Anticommutation bounds for the Kitaev model in a field on a 10-site fragment of the honeycomb lattice

With Pauli matrices X, Y, Z on 10 sites, H is the sum of
XᵢXⱼ on i–j = 1–3, 2–4, 5–6, 8–10
3YᵢYⱼ on i–j = 3–4, 6–8, 7–9
3ZᵢZⱼ on i–j = 3–6, 4–7, 8–9
−2Zᵢ on every site
Bound its lowest eigenvalue E₀.

Bounds, including those on the stars' eigenvalues, are rounded outwards (lower ones down, upper ones up). Percentages come from the printed bounds.

The 20 terms alone give E₀ ≥ −4×1 − 6×3 − 10×2 = −42. If strings P anticommute in pairs, (Σ cP)² = Σ c². Split H into such groups, and add up their minima:
  X₁X₃ + 3Y₃Y₄ + 3Z₃Z₆ ≥ −√19
  X₂X₄ − 2Z₂ ≥ −√5
  X₅X₆ − 2Z₅ ≥ −√5
  X₈X₁₀ + 3Y₆Y₈ + 3Z₈Z₉ ≥ −√19
  3Y₇Y₉ + 3Z₄Z₇ ≥ −√18
  the 8 terms left, one by one, ≥ −16
So E₀ ≥ −2×√19 − 2×√5 − √18 − 8×2 ≥ −33.433.

Halving some terms between two groups does better:
  0.5X₁X₃ − 2Z₁ ≥ −√4.25
  0.5X₁X₃ − 2Z₃ ≥ −√4.25
  0.5X₂X₄ + 1.5Y₃Y₄ + 3Z₄Z₇ ≥ −√11.5
  0.5X₂X₄ + 1.5Y₃Y₄ − 2Z₄ ≥ −√6.5
  0.5X₅X₆ + 1.5Y₆Y₈ + 3Z₃Z₆ ≥ −√11.5
  0.5X₅X₆ − 2Z₅ ≥ −√4.25
  0.5X₈X₁₀ + 1.5Y₆Y₈ + 3Z₈Z₉ ≥ −√11.5
  0.5X₈X₁₀ − 2Z₈ ≥ −√4.25
  1.5Y₇Y₉ − 2Z₇ ≥ −2.5
  1.5Y₇Y₉ − 2Z₉ ≥ −2.5
  −2Z₂ ≥ −2
  −2Z₆ ≥ −2
  −2Z₁₀ ≥ −2
So E₀ ≥ −4×√4.25 − 3×√11.5 − √6.5 − 2×2.5 − 3×2 ≥ −31.970.

Or split H into stars, each with the field on a site and half of each of its bonds. Their lowest eigenvalues are at least −2.062 for {1,2,5,10}, −3.841 for {3,4,6,8} and −3.808 for {7,9}, so E₀ ≥ −31.228.

From above, take a stabilizer state with Z₁ = Z₂ = Z₅ = Z₇ = Z₉ = Z₁₀ = +1 and Y₃Y₄ = Y₆Y₈ = −1. The other 12 terms average 0, as each anticommutes with one of these (X₁X₃ with Z₁, X₂X₄ with Z₂, X₅X₆ with Z₅, X₈X₁₀ with Z₁₀, Y₇Y₉ with Z₇, Z₃Z₆ with Y₃Y₄, Z₄Z₇ with Y₃Y₄, Z₈Z₉ with Y₆Y₈, …). So E₀ ≤ −2×3 − 6×2 = −18.

Diagonalization certifies −21.49378 ≤ E₀ ≤ −21.49377. Relative to that upper bound, the groups are 49% off, the stars 45% and the stabilizer state 16%. A moment bound minimizes ⟨H⟩ requiring only ⟨O†O⟩ ≥ 0, for O in the span of 1 and:
  the 30 single Paulis (44 moments after symmetry): E₀ ≥ −28.455, 32% off
  the 20 terms, knowing only which anticommute (Lovász): E₀ ≥ −31.187, 45% off
  the terms, with their true products (92 moments): E₀ ≥ −22.975, 6.9% off
  + all strings on a site or bond (307 moments, 0.1 s): E₀ ≥ −22.051, 2.6% off
  + products of touching terms (392 moments, 0.2 s): E₀ ≥ −21.684, 0.89% off
  + products of any two terms (1622 moments, 6 s): E₀ ≥ −21.4955, 0.0080% off

Uncertified means of each type of term:
term | Lovász | last relaxation | a ground state
XX | −0.167 | −0.191 | −0.189
YY | −0.390 | −0.746 | −0.746
ZZ | −0.910 | −0.384 | −0.384
Z | 0.940 | 0.528 | 0.528